Casimir bounds for V₁₁ as an 11-site fragment of the face-centred cubic lattice

Sites 1, 2, 3, 4, 6, 7, 8, 10, 11 are V⁴⁺ (s = 1/2); sites 5, 9 are V³⁺ (s = 1). H = Σ J Sᵢ·Sⱼ over 18 bonds (model values, cm⁻¹):
J = 60 on 1–3, 2–3, 2–4, 4–7, 6–10, 8–11
J = 40 on 3–5, 4–5, 5–6, 5–8, 6–9, 8–9, 9–10, 9–11
J = 20 on 3–4, 5–9, 6–8, 10–11
Bound E₀, the lowest of its 4608 energies, by splitting H into solvable pieces.

Bounds are rounded outwards (lower ones down, upper ones up). Gaps, the slack and its shares come from the printed numbers.

If H is a sum of pieces, E₀ is at least the sum of their lowest eigenvalues. S(A) sums the spins on the sites A, so S(A)² = Σ s(s+1) + 2Σ Sᵢ·Sⱼ. Two such spins of sizes a and b, coupled to c (written a ⊗ b → c), have S(A)·S(B) = [c(c+1) − a(a+1) − b(b+1)]/2. Images are under the 4 symmetries generated by (6 8)(10 11) and (1 7)(3 4).

Minimizing each bond, E₀ ≥ −6×60×(1/2)×(1/2 + 1) − 3×20×(1/2)×(1/2 + 1) − 8×40×(1/2)×(1 + 1) − 20×1×(1 + 1) = −675. That would need S₅·S(3,4,6,8,9) = −4×1 − 2 = −6, below its minimum −4.

A star is a site with some of its neighbours. A linear program shares the couplings among stars:
  10 S₉·S(5,6,10,11) ≥ −10×1×(5/2 + 1) = −35; likewise S₉·S(5,8,10,11)
  10 S₃·S(1,2,4) ≥ −10×(1/2)×(3/2 + 1) = −12.5; likewise S₄·S(2,3,7)
  40 S₃·S(1,2,5) ≥ −40×(1/2)×(2 + 1) = −60; likewise S₄·S(2,5,7)
  10 S₆·S(5,8,10) ≥ −10×(1/2)×(2 + 1) = −15; likewise S₈·S(5,6,11)
  30 S₆·S(5,9,10) ≥ −30×(1/2)×(5/2 + 1) = −52.5; likewise S₈·S(5,9,11)
  10 S₁₀·S(6,9,11) ≥ −10×(1/2)×(2 + 1) = −15; likewise S₁₁·S(8,9,10)
  10 S₃·S(1,2) ≥ −10×(1/2)×(1 + 1) = −10; likewise S₄·S(2,7)
  10 S₁₀·S(6,9) ≥ −10×(1/2)×(3/2 + 1) = −12.5; likewise S₁₁·S(8,9)
Pairs in several pieces get their full J: 40 + 2×10 = 60 on 1–3, 2–3; 2×10 = 20 on 3–4, 5–9, 6–8, 10–11; 30 + 10 = 40 on 5–6, 6–9; 30 + 3×10 = 60 on 6–10; 4×10 = 40 on 9–10 (and pairs equivalent by symmetry). So E₀ ≥ −2×35 − 2×12.5 − 2×60 − 2×15 − 2×52.5 − 2×15 − 2×10 − 2×12.5 = −425. No weights do better: ⟨Sᵢ·Sⱼ⟩ = −0.75 on 1–3, 4–7, 6–10, 8–11; −0.25 on 2–3, 2–4, 3–4, 6–8, 10–11; −0.5 on 3–5, 4–5, 5–6, 5–8, 6–9, 8–9, 9–10, 9–11; −2 on 5–9 obeys all such inequalities at this energy. But it makes S(5,6,8,9)² = 5.5 + 2×(−4×0.5 − 2 − 0.25) = −3, below its minimum 0.

Adding triangles and tetrahedra:
  40 S₃·S(1,2,5) ≥ −40×(1/2)×(2 + 1) = −60; likewise S₄·S(2,5,7)
  10 S(5,6,8,9)² ≥ 0
  20 S₆·S(5,9,10) ≥ −20×(1/2)×(5/2 + 1) = −35; likewise S₈·S(5,9,11)
  10 S₁₀·S(6,9,11) ≥ −10×(1/2)×(2 + 1) = −15; likewise S₁₁·S(8,9,10)
  10 S(2,3,4)² ≥ 10×(1/2)×(3/2) = 7.5
  30 S₁₀·S(6,9) ≥ −30×(1/2)×(3/2 + 1) = −37.5; likewise S₁₁·S(8,9)
  20 S₁·S₃ ≥ −20×(1/2)×(1/2 + 1) = −15; likewise S₄·S₇
Pairs in several pieces get their full J: 40 + 20 = 60 on 1–3, 2–3; 2×20 = 40 on 5–6, 6–9; 30 + 20 + 10 = 60 on 6–10; 30 + 10 = 40 on 9–10; 2×10 = 20 on 10–11 (and pairs equivalent by symmetry). Subtract the squares' s(s+1) terms, 50×0.75 + 20×2 = 77.5. So E₀ ≥ −2×60 − 2×35 − 2×15 + 7.5 − 2×37.5 − 2×15 − 77.5 = −395. Bicliques such as S(6,9)·S(5,8,10) gain nothing.

Any state's mean energy bounds E₀ from above. A collinear state with 3, 4, 6, 8, 9 down frustrates 3–4, 6–8, 6–9, 8–9, 10–11 and gives −7×20 − 6×15 + 3×5 + 2×20 = −175. In a coupled state Sᵢ acts as gᵢS(A) (projection theorem), with g = 1 at first. Joining A to B adds the energy K times the product S(A)·S(B), where K = Σ J gᵢgⱼ over the bonds between them:
  Align S(1,5) to 3/2: g = 1/3 for s = 1/2 and 2/3 for s = 1.
  Align S(3,8) to 1: g = 1/2.
  S₉ with S₁₁, 1 ⊗ 1/2 → 1/2: product (0.75 − 2 − 0.75)/2 = −1, K = 40, energy −40; g scales by (2 − 1)/0.75 = 4/3 and −1/3.
  S₆ with S(9,11), 1/2 ⊗ 1/2 → 1: product (2 − 0.75 − 0.75)/2 = 0.25, K = 40×(4/3) = 160/3, energy 40/3; g scales by 1/2 and 1/2.
  S(6,9,11) with S₁₀, 1 ⊗ 1/2 → 1/2: product (0.75 − 2 − 0.75)/2 = −1, K = 60×(1/2) + 40×(2/3) + 20×(−1/6) = 160/3, energy −160/3; g scales by (2 − 1)/0.75 = 4/3 and −1/3.
  S(1,5) with S(6,9,10,11), 3/2 ⊗ 1/2 → 1: product (2 − 3.75 − 0.75)/2 = −1.25, K = 40×(2/3)×(2/3) + 20×(2/3)×(8/9) = 800/27, energy −1000/27; g scales by (3.75 − 1.25)/2 = 5/4 and −1/4.
  S(1,5,6,9,10,11) with S₂, 1 ⊗ 1/2 → 3/2: product (3.75 − 2 − 0.75)/2 = 0.5, K = 0, energy 0; g scales by (2 + 0.5)/3.75 = 2/3 and 1/3.
  S(1,2,5,6,9,10,11) with S(3,8), 3/2 ⊗ 1 → 1/2: product (0.75 − 3.75 − 2)/2 = −2.5, K = 60×(5/18)×(1/2) + 60×(1/3)×(1/2) + 2×40×(1/2)×(5/9) + 20×(−1/9)×(1/2) + 40×(−4/27)×(1/2) + 60×(1/27)×(1/2) = 1015/27, energy −5075/54; g scales by (3.75 − 2.5)/0.75 = 5/3 and −2/3.
  S(1,2,3,5,6,8,9,10,11) with S₇, 1/2 ⊗ 1/2 → 1: product (2 − 0.75 − 0.75)/2 = 0.25, K = 0, energy 0; g scales by 1/2 and 1/2.
  S(1,2,3,5…11) with S₄, 1 ⊗ 1/2 → 1/2: product (0.75 − 2 − 0.75)/2 = −1, K = 60×(5/18) + 20×(−1/6) + 40×(25/54) + 60×(1/2) = 1670/27, energy −1670/27.
So E₀ ≤ −40 + 40/3 − 160/3 − 1000/27 − 5075/54 − 1670/27 = −14735/54, with S = 1/2.

method | certified E₀ | relative gap to −297.04
18 bonds | ≥ −675.00 | 127%
+ 105 stars | ≥ −425.00 | 43%
+ 10 triangles and tetrahedra | ≥ −395.00 | 33%
+ 15 bicliques | ≥ −395.00 | 33%
+ mixtures of S(A)², S(B)², S(A)·S(B) on pairs, ≤ 6 connected sites, stars or bicliques (0.2 s) | ≥ −326.56 | 9.9%
SDP, ⟨O†O⟩ ≥ 0 for O linear in the spins (27 moments, <0.1 s) | ≥ −472.98 | 59%
SDP, O quadratic (400 moments, 0.3 s) | ≥ −301.63 | 1.5%
collinear | ≤ −175.00 | 41%
coupled | ≤ −272.87 | 8.1%
diagonalization (blocks ≤ 290, <0.1 s) | −297.05 to −297.04 | 0

Uncertified ⟨Sᵢ·Sⱼ⟩, averaged over images, in the ground state (coupled state in brackets): −0.515 (−0.424) on 1–3, −0.377 (−0.347) on 2–3, 0.160 (0.167) on 3–4, −0.472 (−0.579) on 3–5, −0.661 (−0.625) on 5–6, −1.197 (−0.741) on 5–9, 0.106 (0.139) on 6–8, 0.390 (0.259) on 6–9, −0.482 (−0.273) on 6–10, −0.704 (−0.833) on 9–10, 0.106 (0.167) on 10–11. The last split's slack, −297.04 + 395 = 97.96, divides among its pieces by how far their means in that state (from unrounded correlations) exceed their minima:
piece | mean | minimum | share with images
20 S₆·S(5,9,10) | −15 | −35 | 41%
10 S(5,6,8,9)² | 22.3 | 0 | 23%
40 S₃·S(1,2,5) | −54.6 | −60 | 11%
20 S₁·S₃ | −10.3 | −15 | 10%
10 S₁₀·S(6,9,11) | −10.8 | −15 | 9%
30 S₁₀·S(6,9) | −35.6 | −37.5 | 4%
10 S(2,3,4)² | 10.6 | 7.5 | 3%
Rounding makes the shares total 101%.

Diagonalization finds S = 1/2 for the ground state. It puts other total spins, led by 3/2, above −284.46, so at least 12.58 cm⁻¹ higher.